Density-matrix conditions for a 12-site piece of the triangular lattice in the Hubbard model

The sites, with one orbital each, lie on a triangular grid:

         1
       2   3   4
 5   6   7       8   9
  10          11  12

The 17 nearest-neighbour bonds are 1–2–3–4, 5–6–7, 8–9, 11–12, 1–3, 2–6, 2–7, 3–7, 4–8, 5–10, 6–10, 8–11, 8–12 and 9–12. The Hamiltonian is H = −t Σ hᵢⱼ + U Σ nᵢ↑nᵢ↓, where hᵢⱼ = Σσ (c†ᵢσ cⱼσ + h.c.) hops along a bond. Here t = 1 and U = 4, so energies are in units of t.

We bound E₀, the lowest energy of this finite lattice model with 12 electrons and any spin, by minimizing ⟨H⟩ under conditions that every two-electron density matrix obeys. The dual solutions are verified in interval arithmetic.

Bounds are rounded outwards (lower ones down, upper ones up, after a tiny safety margin that can shift even round values). Gaps, gains and their percentages come from the printed numbers.

The one-electron levels are −3.167, −2.683, −1.847, −0.579, −0.156, 0, 0.792, 1, 1.283, 1.547, 1.708 and 2.101, so 12 free electrons close a shell below a gap of 0.792. The best determinant found, which breaks spin symmetry with |n↑ − n↓| up to 0.85, gives E₀ ≤ −6.106 and a Lanczos vector of spin 0 over 853,776 determinants gives E₀ ≤ −7.578, a correlation energy of 1.472.

Averaged over spin rotations and the four permutations of the sites that preserve H, the one- and two-electron density matrices have 2967 distinct entries, which fix ⟨H⟩ and are tied by ⟨Σnᵢ⟩ = 12 and ⟨c†c(Σnᵢ − 12)⟩ = 0. Condition D asks for ⟨A†A⟩ ≥ 0 for every combination A of products cc, which gives blocks of 78 singlet and 66 triplet pairs. Alone, it lets all 66 electron pairs take the ground state of two electrons with the one-body terms divided by 11. That energy is at least −0.5333 for a singlet and −0.5319 for a triplet, so E₀ ≥ 66×(−0.5333) = −35.1978. This puts 8.05 electrons in one orbital.

Q does the same for c†c†, and G for c†c less a constant, with 144 charge and 144 spin operators. T1 and T2 ask for ⟨A†A + AA†⟩ ≥ 0 with A made of ccc or of c†cc, in which three-electron terms cancel. Here their terms lie on at most two sites or on one of the 24 connected triples. Symmetry splits the blocks further.

conditions | largest block | seconds | E₀ ≥ | gap/correlation energy
DQ | 57 | 7.3 | −11.228 | 248%
DG | 102 | 15 | −8.692 | 76%
DQG | 102 | 14 | −8.413 | 57%
DQG + T1 | 129 | 20 | −8.157 | 39%
DQG + T2 terms within a bond | 102 | 15 | −8.405 | 56%
DQG + T2 terms on any two sites | 286 | 22 | −8.187 | 41%
DQG + T1 + T2 | 397 | 40 | −7.891 | 21%

The optima found violate the missing conditions by these lowest eigenvalues, for A with a unit vector of coefficients over distinct products of spin orbitals.

optimum | Q (singlet, triplet) | G (charge, spin) | T1 (spin ½, 3/2) | T2 (spin ½, 3/2)
D | −5.0, −5.0 | −28, −40 | −4.6, −2.1 | −18, −17
DQ | imposed | −0.57, −0.64 | −0.12, −0.062 | −0.71, −0.66
DG | −0.13, −0.019 | imposed | −0.11, −0.020 | −0.12, −0.043
DQG | imposed | imposed | −0.052, −0.020 | −0.073, −0.047
DQG + T1 | imposed | imposed | imposed | −0.031, −0.030

A most violated T2 operator at the DQG optimum has 1%, 74% and 25% of its weight on one, two and three sites. Of the 0.522 that T1 and T2 gain together, T1 alone brings 49% and T2 within bonds 2%. Taking one block out of DQG lowers its unrounded bound by 0.439 for G's spin block, 0.216 for Q's singlets, 0.195 for D's singlets, 0.093 for G's charge block and 0.013 for Q's triplets, and by under 0.001 for D's triplets. Some of the uncertified optimal moments compare with the symmetry-averaged trial state's as follows.

moment | DQ | DQG | all five | trial state
⟨n₁⟩ | 1.040 | 1.051 | 1.053 | 1.059
⟨n₂⟩ | 0.967 | 0.970 | 0.986 | 1.010
⟨n₃⟩ | 0.998 | 1.002 | 1.013 | 1.028
⟨n₄⟩ | 1.052 | 1.073 | 1.077 | 1.069
⟨n₅⟩ | 0.966 | 0.966 | 0.954 | 0.934
⟨n₁↑n₁↓⟩ | 0.077 | 0.118 | 0.131 | 0.145
⟨n₂↑n₂↓⟩ | 0.047 | 0.092 | 0.119 | 0.139
⟨n₃↑n₃↓⟩ | 0.058 | 0.109 | 0.132 | 0.144
⟨n₄↑n₄↓⟩ | 0.085 | 0.141 | 0.154 | 0.151
⟨n₅↑n₅↓⟩ | 0.032 | 0.073 | 0.076 | 0.072
⟨h₁₂⟩ | 1.039 | 0.898 | 0.989 | 1.193
⟨h₁₃⟩ | 0.861 | 0.803 | 0.765 | 0.652
⟨h₂₃⟩ | 0.572 | 0.539 | 0.492 | 0.433
⟨h₂₆⟩ | 0.676 | 0.721 | 0.746 | 0.657
⟨h₂₇⟩ | 0.686 | 0.625 | 0.544 | 0.433
⟨S₁·S₂⟩ | −0.630 | −0.242 | −0.283 | −0.383
⟨S₁·S₃⟩ | −0.466 | −0.190 | −0.172 | −0.106
⟨S₂·S₃⟩ | −0.175 | −0.036 | −0.012 | 0.022
⟨S₂·S₆⟩ | −0.251 | −0.127 | −0.131 | −0.075
natural occupation 5 | 1.799 | 1.590 | 1.590 | 1.694
natural occupation 6 | 1.325 | 1.154 | 1.067 | 1.000
natural occupation 7 | 0.543 | 0.717 | 0.827 | 0.986
natural occupation 8 | 0.271 | 0.394 | 0.348 | 0.288

As U varies, the first three rungs give these lower bounds.

U | best determinant | trial spin | E₀ ≤ | DQ | DG | DQG | last gap/correlation energy
−4 | −31.274 | 0 | −32.780 | −264.001 | −33.449 | −33.207 | 28%
1 | −13.669 | 0 | −13.838 | −14.470 | −13.920 | −13.885 | 28%
2 | −10.526 | 0 | −11.232 | −12.964 | −11.654 | −11.472 | 34%
4 | −6.106 | 0 | −7.578 | −11.228 | −8.692 | −8.413 | 57%
8 | −3.213 | 0 | −4.318 | −9.255 | −5.614 | −5.383 | 96%
16 | −1.621 | 0 | −2.270 | −7.133 | −3.165 | −3.046 | 120%